Completing the square for an oscillator with a non-polynomial term in three dimensions

(a) A particle in three dimensions has H = −∇² + V with V = 9r² + 16/√(1 + r²) (ħ²/2m = 1). E₀ is its lowest energy. Bound E₀ from below by factorizing H, and from above by a trial state.
(b) E₀ is its lowest energy with angular momentum ℓ = 1. The rest is as in (a).
(c) E₀ is its lowest energy with angular momentum ℓ = 2. The rest is as in (a).

Bounds are rounded outwards (lower ones down, upper ones up). Gaps, and the percentages by which bounds miss, come from the rounded numbers as printed.

(a) The ground state has no node, so work among radial states. Here ∇²ψ = ψ″ + 2ψ′/r, with weight r². Put y = 1/√(1 + r²) ∈ (0, 1], so that y′ = −ry³, r² = 1/y² − 1 and V = 9/y² − 9 + 16y.

For real W(r), integrating ‖ψ′ + Wψ‖² by parts gives H = A†A + U, with A = d/dr + W and U = V + div W − W², where div W = W′ + 2W/r. As A†A ≥ 0, E₀ ≥ inf U, and a number lies under U if the difference can be written with no negative term.

With W = ar, U = (9 − a²)/y² + a² + 3a − 9 + 16y, and inf U is largest near a = 2.29. For W = 7r/3,
  div W = 7 and W² = 49/(9y²) − 49/9
  U = 32/(9y²) + 31/9 + 16y
  y²(U − 326/15) = 32/9 − 823y²/45 + 16y³ = (y − 3/4)²(28/9 + 16y) + (13/5)(y − 5/6)² ≥ 0
so E₀ ≥ 326/15 > 21.73.

Upper bound. The mean energy of any trial state is at least E₀. Take ψ = φ = y^(9/2), so that ψ′/φ = −9ry²/2. Averaging over the normalized φ², ⟨yⁿ⁺²⟩/⟨yⁿ⟩ = (n + 6)/(n + 9) and ⟨y⟩ = 525π/2048 (a ratio of beta functions), so ⟨1/y²⟩ = 7/4, ⟨y⟩ = 525π/2048, ⟨y²⟩ = 2/3 and ⟨y⁴⟩ = 16/33. Then
  kinetic = ⟨81y²/4 − 81y⁴/4⟩ = 27/2 − 108/11 = 81/22
  potential = ⟨9/y² − 9 + 16y⟩ = 63/4 − 9 + 525π/128 = 27/4 + 525π/128
and E₀ ≤ 81/22 + 27/4 + 525π/128 < 23.32.

So 21.73 ≤ E₀ ≤ 23.32, a gap of 26% of the zero-point energy (6.15). Numerically (uncertified) E₀ ≈ 22.150. On the same scale the lower bound misses it by 6.8%, and the upper by 19%. In the numerical state, ⟨A†A⟩ makes up 3% of E₀ − 326/15 and ⟨U − 326/15⟩ the other 97%.

(b) Writing ψ = rYf(r), with Y a spherical harmonic, makes f a radial function in 5 dimensions, with ∇²f = f″ + 4f′/r and weight r⁴.

For real W(r), integrating ‖f′ + Wf‖² by parts gives H = A†A + U, with A = d/dr + W and U = V + div W − W², where div W = W′ + 4W/r.

With W = ar, U = (9 − a²)/y² + a² + 5a − 9 + 16y, and inf U is largest near a = 2.49. For W = 5r/2,
  div W = 25/2 and W² = 25/(4y²) − 25/4
  U = 11/(4y²) + 39/4 + 16y
  y²(U − 531/20) = 11/4 − 84y²/5 + 16y³ = (y − 7/10)²(28/5 + 16y) + 3/500 ≥ 0
so E₀ ≥ 531/20 = 26.55.

With W = r(a + by²), U = (9 − a²)/y² + a² − 2ab + 5a − 9 + 16y + (2ab − b² + 3b)y² + (b² + 2b)y⁴, and inf U is largest near a = 2.82 and b = −0.640. For W = r(113/40 − 13y²/20),
  div W = 113/8 − 39y²/20 − 13y⁴/10 and W² = 12769/(1600y²) − 3729/320 + 819y²/200 − 169y⁴/400
  U = 1631/(1600y²) + 5369/320 + 16y − 1209y²/200 − 351y⁴/400
  y²(U − 215/8) = 1631/1600 − 3231y²/320 + 16y³ − 1209y⁴/200 − 351y⁶/400 = (1 − y)[(y − 2/3)²(918791/416000 + 741y/80 + 819y²/400 + 351y³/400) + (64009/416000)(y − 376/759)²] ≥ 0
so E₀ ≥ 215/8 > 26.87.

Upper bound. Take f = φ = y^(11/2), so that f′/φ = −11ry²/2. Averaging over the normalized φ², ⟨yⁿ⁺²⟩/⟨yⁿ⟩ = (n + 6)/(n + 11) and ⟨y⟩ = 945π/4096 (a ratio of beta functions), so ⟨1/y²⟩ = 9/4, ⟨y⟩ = 945π/4096, ⟨y²⟩ = 6/11 and ⟨y⁴⟩ = 48/143. Then
  kinetic = ⟨121y²/4 − 121y⁴/4⟩ = 33/2 − 132/13 = 165/26
  potential = ⟨9/y² − 9 + 16y⟩ = 81/4 − 9 + 945π/256 = 45/4 + 945π/256
and E₀ ≤ 165/26 + 45/4 + 945π/256 < 29.20.

So 26.87 ≤ E₀ ≤ 29.20, a gap of 21% of the height above the bottom of the well (10.9). Numerically (uncertified) E₀ ≈ 26.931. On the same scale the lower bounds 26.55 and 26.87 miss it by 3.5% and 0.56%, and the upper by 21%. In the numerical state, and for the last W, ⟨A†A⟩ makes up under 1% of E₀ − 215/8 and ⟨U − 215/8⟩ the rest.

(c) Writing ψ = r²Yf(r), with Y a spherical harmonic, makes f a radial function in 7 dimensions, with ∇²f = f″ + 6f′/r and weight r⁶.

For real W(r), integrating ‖f′ + Wf‖² by parts gives H = A†A + U, with A = d/dr + W and U = V + div W − W², where div W = W′ + 6W/r.

With W = ar, U = (9 − a²)/y² + a² + 7a − 9 + 16y, and inf U is largest near a = 2.60. For W = 8r/3,
  div W = 56/3 and W² = 64/(9y²) − 64/9
  U = 17/(9y²) + 151/9 + 16y
  y²(U − 158/5) = 17/9 − 667y²/45 + 16y³ = (y − 5/8)²(379/135 + 16y) + (64/27)(y − 37/64)² ≥ 0
so E₀ ≥ 158/5 = 31.6.

Upper bound. Take f = φ = y^(15/2), so that f′/φ = −15ry²/2. Averaging over the normalized φ², ⟨yⁿ⁺²⟩/⟨yⁿ⟩ = (n + 8)/(n + 15) and ⟨y⟩ = 15015π/65536 (a ratio of beta functions), so ⟨1/y²⟩ = 13/6, ⟨y⟩ = 15015π/65536, ⟨y²⟩ = 8/15 and ⟨y⁴⟩ = 16/51. Then
  kinetic = ⟨225y²/4 − 225y⁴/4⟩ = 30 − 300/17 = 210/17
  potential = ⟨9/y² − 9 + 16y⟩ = 39/2 − 9 + 15015π/4096 = 21/2 + 15015π/4096
and E₀ ≤ 210/17 + 21/2 + 15015π/4096 < 34.37.

So 31.60 ≤ E₀ ≤ 34.37, a gap of 17% of the height above the bottom of the well (16.0). Numerically (uncertified) E₀ ≈ 31.995. On the same scale the lower bound misses it by 2.5%, and the upper by 15%. In the numerical state, ⟨A†A⟩ makes up 3% of E₀ − 158/5 and ⟨U − 158/5⟩ the other 97%.